Young-diagram inequalities for the SU(3) orthogonal-dimer chain

For each n ∈ ℤ, the sites aₙ, bₙ, cₙ and dₙ have three states (colours), P swaps two sites, and

H = Σₙ [2 [P(aₙ, bₙ) + P(aₙ, cₙ) + P(bₙ, dₙ) + P(cₙ, dₙ)] + P(bₙ, cₙ) + P(dₙ, aₙ₊₁)].

Bound the ground-state energy per cell, e, in exact rationals.

Bounds and percentage ranges are rounded outwards (lower ends down, upper ends up), but values after ≈ are rounded to the nearest. The gap and percentages come from the printed bounds.

Averaged over n, let x = ⟨P(aₙ, bₙ) + P(aₙ, cₙ) + P(bₙ, dₙ) + P(cₙ, dₙ)⟩/4, y = ⟨P(bₙ, cₙ)⟩ and z = ⟨P(dₙ, aₙ₊₁)⟩, so that e = 8x + y + z. A block here is two groups of sites, with one coupling inside each and one between them. The sum P(A) of all swaps in a group equals Σ(column − row) over the boxes of its Young diagram, which has at most three rows and is written by row lengths. The swaps across are P(A; B) = P(A ∪ B) − P(A) − P(B), and α⊗β → γ gives the diagrams of A, B and A ∪ B. A block's lowest level, averaged over its images under the lattice's symmetries, is a linear inequality on the means, and a linear program combines these.

Single bonds give x ≥ −1, y ≥ −1 and z ≥ −1, so e ≥ −8 − 1 − 1 = −10. Such blocks of three gain nothing in x, y and z alone.

Blocks of four sites:
- P(a₁, d₁; b₁, c₁) is least for [11]⊗[2] → [211], at −2 + 1 − 1 = −2, tied with [2]⊗[11] → [211] and [2]⊗[2] → [22], so x ≥ −1/2 (the last optimum had −1).
Then e = 8x + y + z ≥ −4 − 1 − 1 = −6. An optimal point is x = −1/2, y = −1, z = −1. Such blocks of five or six gain nothing in x, y and z alone.

Bring in the uncoupled p = ⟨P(bₙ, aₙ₊₁) + P(cₙ, aₙ₊₁) + P(dₙ, bₙ₊₁) + P(dₙ, cₙ₊₁)⟩/4, which must cancel in the end:
- P(b₁, c₁, d₁, a₂) is least in [211], at −1 − 2 + 1 = −2, so 2x + y + z + 2p ≥ −2.
- 2P(c₁, a₂; d₁) − P(c₁, a₂) is least for [11]⊗[1] → [111], at 2(−3 + 1) − (−1) = −3, tied with [2]⊗[1] → [21], so 2x + 2z − p ≥ −3.
Then e = (34/5)x + (1/5)(2x + y + z + 2p) + (2/5)(2x + 2z − p) + (4/5)y ≥ −17/5 − 2/5 − 6/5 − 4/5 = −29/5 = −5.8. An optimal point is x = −1/2, y = −1, z = −4/5, p = 2/5.

Bring in the uncoupled q = ⟨P(aₙ, dₙ)⟩, which must cancel in the end:
- 3P(b₁, c₁, d₁; a₁, a₂) + 5P(b₁, c₁, d₁) is least for [111]⊗[11] → [221], at 3(−2 + 3 + 1) + 5×(−3) = −9, tied with [111]⊗[2] → [311] and [21]⊗[2] → [221], so 16x + 5y + 3z + 6p + 3q ≥ −9.
- −2P(b₁, c₁; a₂) + P(b₁, c₁) is least for [11]⊗[1] → [21], at −2(0 + 1) + (−1) = −3, tied with [2]⊗[1] → [3], so y − 4p ≥ −3.
- P(a₁, d₁) is ±1, so q ≤ 1.
Then e = (268/55)x + (9/55)(16x + 5y + 3z + 6p + 3q) + (14/55)(2x + 2z − p) + (2/11)(y − 4p) − (27/55)q ≥ −134/55 − 81/55 − 42/55 − 6/11 − 27/55 = −314/55 ≈ −5.7091. An optimal point is x = −1/2, y = −53/55, z = −41/55, p = 28/55, q = 1.

All two-group blocks of up to six among seven consecutive sites (ordered a₁, b₁, c₁, d₁, a₂, …), with 11 unknowns, stay at −314/55. The uncoupled p and q were picked with hindsight, by trying subsets of the means in this program's certificate.

From above, take products of antisymmetrized blocks. A swap is −1 inside one, and between blocks its mean is the chance of equal colours. Periods of 1, 2 and 3 cells were searched.
- Single sites, repeated every two cells: give colour 1 to a₁, d₁, b₂, colour 2 to b₁, a₂, d₂ and colour 3 to c₁, c₂. Then x = 0, y = 0 and z = 0, so e ≤ 0.
- Pairs, repeated every cell: antisymmetrize a₁b₁ in colours {1, 2} and c₁d₁ in colours {1, 3}. Then x = (−2×1 + 2×1/4)/4 = −3/8, y = 1/4 and z = 1/4, so e ≤ −5/2 = −2.5.
- Up to three sites, repeated every two cells: antisymmetrize a₁b₁c₁ in a singlet, d₁a₂ in colours {1, 2} and b₂c₂d₂ in a singlet. Then x = (−4×1 + 4×1/3)/8 = −1/3, y = −1 and z = (−1 + 1/3)/2 = −1/3, so e ≤ −4.

Numerically, weighted clusters of 9 sites certify e ≥ −5.294 (0.4 s for the best cluster tried), and a matrix-product state of bond dimension 32 certifies e ≤ −5.169 (5 s). The gap between the rational bounds −314/55 and −4 is 1.71, about 20% of the best upper bound's depth below the infinite-temperature energy of 10/3. By the numerical bounds, the rational lower bound's own error is 24 to 32% of that gap.

The matrix-product state has x = −0.488, y = −1.000, z = −0.265, p = 0.437 and q = 0.969 (uncertified). Its excess over −314/55 is the sum of each inequality's slack times its multiplier:

inequality | slack | multiplier | product
x ≥ −1/2 | 0.012 | 268/55 | 0.058
16x + 5y + 3z + 6p + 3q ≥ −9 | 0.926 | 9/55 | 0.152
2x + 2z − p ≥ −3 | 1.057 | 14/55 | 0.269
y − 4p ≥ −3 | 0.252 | 2/11 | 0.046
q ≤ 1 | 0.031 | 27/55 | 0.015

These products, from the rounded means, add up to 0.540.